Beyond T2 with three-electron density matrices: carbonyl sulfide (OCS) with C–O at 2 Å, (8e, 8o)

The model geometry is linear, with these bond lengths in Å: C–O 1.16; C–S 1.56. From there C–O is set to 2 Å, the pieces moving rigidly. H is the Coulomb Hamiltonian of 8 electrons in the 8 natural orbitals of a ¹A₁ CASSCF/def2-SVP solution, with 11 inner orbitals (7 a₁, 2 b₁, 2 b₂) kept full. This finite model is defined by its integrals in double precision, and its lower bounds say nothing about the continuum.

Orbitals (C2v labels; main atomic weights):
1 (a₁): σ(C–S); S 3p 49%, C 2s 37%
2 (b₁), 3 (b₂): O 2pπ
4 (a₁): σ(C–O); C 2p 36%, O 2p 35%
5 (a₁): σ*(C–O); O 2p 64%, C 2p 16%
6 (b₁), 7 (b₂): π*(C–O, C–S); C 2p 60%, S 3p 23%
8 (a₁): σ*(C–S); S 3p 42%, C 2p 24%

The determinant Φ with occupations |22220000⟩ lies at −509.7176 hartree. E is H's lowest singlet eigenvalue, in millihartree (mEh) from there, and −E will be called the correlation energy. How much of the gap that the two-electron conditions leave do the four three-electron conditions close, and which of them matter?

Energy bounds are rounded outwards (lower ones down, upper ones up). The gaps and percentages that follow come from the printed numbers, except the last sentence's shares, which are rounded to add up to 100%.

⟨H⟩ is linear in the one- and two-electron density matrices (the moments), so its minimum under conditions that every state obeys is a lower bound, here certified in interval arithmetic. The minimizing moments are called the optimum. With annihilators a, occupations n = a†a and their total N, ⟨B†B⟩ ≥ 0 for any linear combination B of monomials aa (D), a†a† (Q) or a†a (G). For aaa (T1) or a†aa (T2), the three-electron terms cancel in ⟨B†B + BB†⟩ ≥ 0. The moments are spin-invariant, and obey the sum rules ⟨X(N − 8)⟩ = ⟨XS_z⟩ = 0 for X = 1 or a†a.

Full CI (492 ¹A₁ functions) gives a state Ψ with the leading weights |22220000⟩ 0.843, |21211100⟩ 0.032, |22111010⟩ 0.032, |22202000⟩ 0.023, |21120110⟩ 0.013, |20220200⟩ 0.0064. Ψ proves E ≤ −171.427 and is numerically exact, so a lower bound's gap to that is its own slack. With two-electron moments alone:
conditions | E ≥ | gap | gap over −E | seconds
DQG | −194.6 | 23.173 | 14% | 0.2
DQG+T1 | −185.95 | 14.523 | 8.5% | 0.4
DQG+T1+T2 | −174.69 | 3.263 | 1.9% | 2.5

T1 and T2 each ask only that a sum of two squares be positive. With three-electron moments as further unknowns, each square can be held positive alone: ⟨B†B⟩ ≥ 0 for B of type aaa (D3) and a†a†a† (Q3), which add up to T1, and a†aa (E3) and a†a†a (F3), which add up to T2. The sum rules, now also with X = a†a†aa, tie the 56 electron triples to the 28 pairs. The unknowns grow from 352 to 4,488, and the new conditions are matrices of these sizes, by spatial symmetry.
operators | a₁ | a₂ | b₁ | b₂
D3, Q3, spin 1/2 | 52 | 32 | 42 | 42
D3, Q3, spin 3/2 | 12 | 16 | 14 | 14
E3, F3, spin 1/2 | 160 | 96 | 128 | 128
E3, F3, spin 3/2 | 64 | 48 | 56 | 56

Each line below adds some of them to DQG+T1+T2. An eigenvalue is the least value of a condition's mean square over B with coefficients of norm 1, and the last column has those below −10⁻⁵ of the conditions left out, at the optimum found. That optimum is uncertified. Its three-electron moments do not enter ⟨H⟩ and need not be unique, so one violated inequality can sometimes be mended at no cost, even where the whole condition cannot.
added | E ≥ | gap over −E | share of the DQG+T1+T2 gap closed | seconds | eigenvalues
D3 and Q3 | −174.68 | 1.9% | 0.3% | 87 | E3 −0.017, F3 −0.018
E3 | −172.427 | 0.58% | 69% | 110 | D3 −0.00004, Q3 −0.0011, F3 −0.0032
F3 | −172.306 | 0.51% | 73% | 108 | D3 −0.0011, Q3 −0.00009, E3 −0.0028
E3 and F3 | −171.917 | 0.29% | 85% | 105 | D3 −0.00003, Q3 −0.00004
all four | −171.903 | 0.28% | 85% | 112 | –

With D3 and Q3, the optimum violates F3, for example on orbitals 2 [O 2pπ], 4 [σ(C–O)] and 6 [π*(C–O, C–S)]. Take B₁ = a†₄↑a†₆↑a₆↓, B₂ = a†₂↑a†₆↑a₄↓ and B₃ = a†₂↑a†₄↑a₆↓.
rounded mean of | Ψ | optimum
B₁†B₁ = (1−n₄↑)(1−n₆↑)n₆↓ = n₆↓ − n₄↑n₆↓ − n₆↑n₆↓ + n₄↑n₆↑n₆↓ | 0.0145 | 0.0158
B₂†B₂ = (1−n₂↑)n₄↓(1−n₆↑) | 0.0069 | 0.0069
B₃†B₃ = (1−n₂↑)(1−n₄↑)n₆↓ | 0.0028 | 0.0019
B₁†B₂ = −(1−n₆↑)a†₂↑a†₆↓a₄↓a₄↑ | −0.0029 | −0.0019
B₁†B₃ = (1−n₄↑)n₆↓a†₂↑a₆↑ | −0.0044 | −0.0049
B₂†B₃ = −(1−n₂↑)a†₄↑a†₄↓a₆↓a₆↑ | 0.0035 | 0.0036
For B = B₁ − B₂ + 3B₃, the last column gives ⟨B†B⟩ = 0.0158 + 0.0069 + 9×0.0019 + 2×0.0019 − 6×0.0049 − 6×0.0036 = −0.0074, against 0.0050 in Ψ. T2 lets this pass, because the optimum's ⟨BB†⟩ is about 7.6, which makes up for it. Imposing this 3×3 block alone gains next to nothing.

With E3, the optimum violates F3, for example on orbitals 1 [σ(C–S)] and 2, 3 [O 2pπ]. Take B₁ = a†₂↑a†₃↑a₁↓, B₂ = a†₁↑a†₂↑a₃↓ and B₃ = a†₁↑a†₃↑a₂↓.
rounded mean of | Ψ | optimum
B₁†B₁ = n₁↓(1−n₂↑)(1−n₃↑) = n₁↓ − n₁↓n₂↑ − n₁↓n₃↑ + n₁↓n₂↑n₃↑ | 0.00540 | 0.00508
B₂†B₂ = (1−n₁↑)(1−n₂↑)n₃↓ | 0.00033 | 0.00016
B₃†B₃ = (1−n₁↑)n₂↓(1−n₃↑) | 0.00033 | 0.00016
B₁†B₂ = (1−n₂↑)a†₁↑a†₁↓a₃↓a₃↑ | −0.00004 | 0.00075
B₁†B₃ = −(1−n₃↑)a†₁↑a†₁↓a₂↓a₂↑ | 0.00004 | −0.00075
B₂†B₃ = −(1−n₁↑)a†₃↑a†₃↓a₂↓a₂↑ | −0.00008 | 0.00013
For B = B₁ − 3B₂ + 3B₃, the last column gives ⟨B†B⟩ = 0.00508 + 9×0.00016 + 9×0.00016 − 6×0.00075 − 6×0.00075 − 18×0.00013 = −0.00338, against 0.01326 in Ψ. T2 lets this pass, because the optimum's ⟨BB†⟩ is about 0.82, which makes up for it. Imposing this 3×3 block alone gains next to nothing.

With F3, the optimum violates E3, for example on orbitals 1 [σ(C–S)], 3 [O 2pπ], 6, 7 [π*(C–O, C–S)] and 8 [σ*(C–S)]. Take B₁ = a†₆↓a₃↓a₁↑ and B₂ = a†₆↓a₈↑a₇↓.
rounded mean of | Ψ | optimum
B₁†B₁ = n₁↑n₃↓(1−n₆↓) = n₁↑n₃↓ − n₁↑n₃↓n₆↓ | 0.91374 | 0.91161
B₂†B₂ = (1−n₆↓)n₇↓n₈↑ | 0.00030 | −0.00003
B₁†B₂ = (1−n₆↓)a†₁↑a†₃↓a₈↑a₇↓ | 0.00742 | 0.00773
The last column's −0.00003 for B₂ is already impossible, and the cross term makes it worse. For B = B₁ − 68B₂, ⟨B†B⟩ = 0.91161 − 4624×0.00003 − 136×0.00773 = −0.27839, against 1.29182 in Ψ. T2 lets this pass, because the optimum's ⟨BB†⟩ is about 168, which makes up for it. Imposing this 2×2 block alone gains next to nothing.

The optima can be compared with Ψ. In this selection, n with no arrow counts both spins, and S is an orbital's spin.
rounded mean of | Ψ | all four | DQG+T1+T2 | DQG
n₁ | 1.986 | 1.985 | 1.985 | 1.976
n₂, n₃ | 1.910 | 1.908 | 1.901 | 1.891
n₄ | 1.852 | 1.851 | 1.848 | 1.825
n₅ | 0.167 | 0.168 | 0.171 | 0.195
n₆, n₇ | 0.082 | 0.084 | 0.090 | 0.101
n₈ | 0.012 | 0.012 | 0.013 | 0.020
a†₅↑a†₅↓a₄↓a₄↑ | −0.157 | −0.157 | −0.159 | −0.188
a†₆↑a†₆↓a₂↓a₂↑ | −0.081 | −0.083 | −0.086 | −0.107
a†₅↑a†₅↓a₂↓a₂↑ | −0.075 | −0.075 | −0.075 | −0.075
S₄·S₅ | −0.038 | −0.039 | −0.037 | −0.040
S₂·S₆ | −0.034 | −0.034 | −0.036 | −0.035

So −171.903 ≤ E ≤ −171.427. The three-electron conditions divide the gap by about 3.263/0.476 = 6.9, for 45 times the run time. What is left is the sum of the certificate's squares in Ψ. In the one found, before rounding, E3 holds 48%, F3 holds 48% and Q3 holds 4%.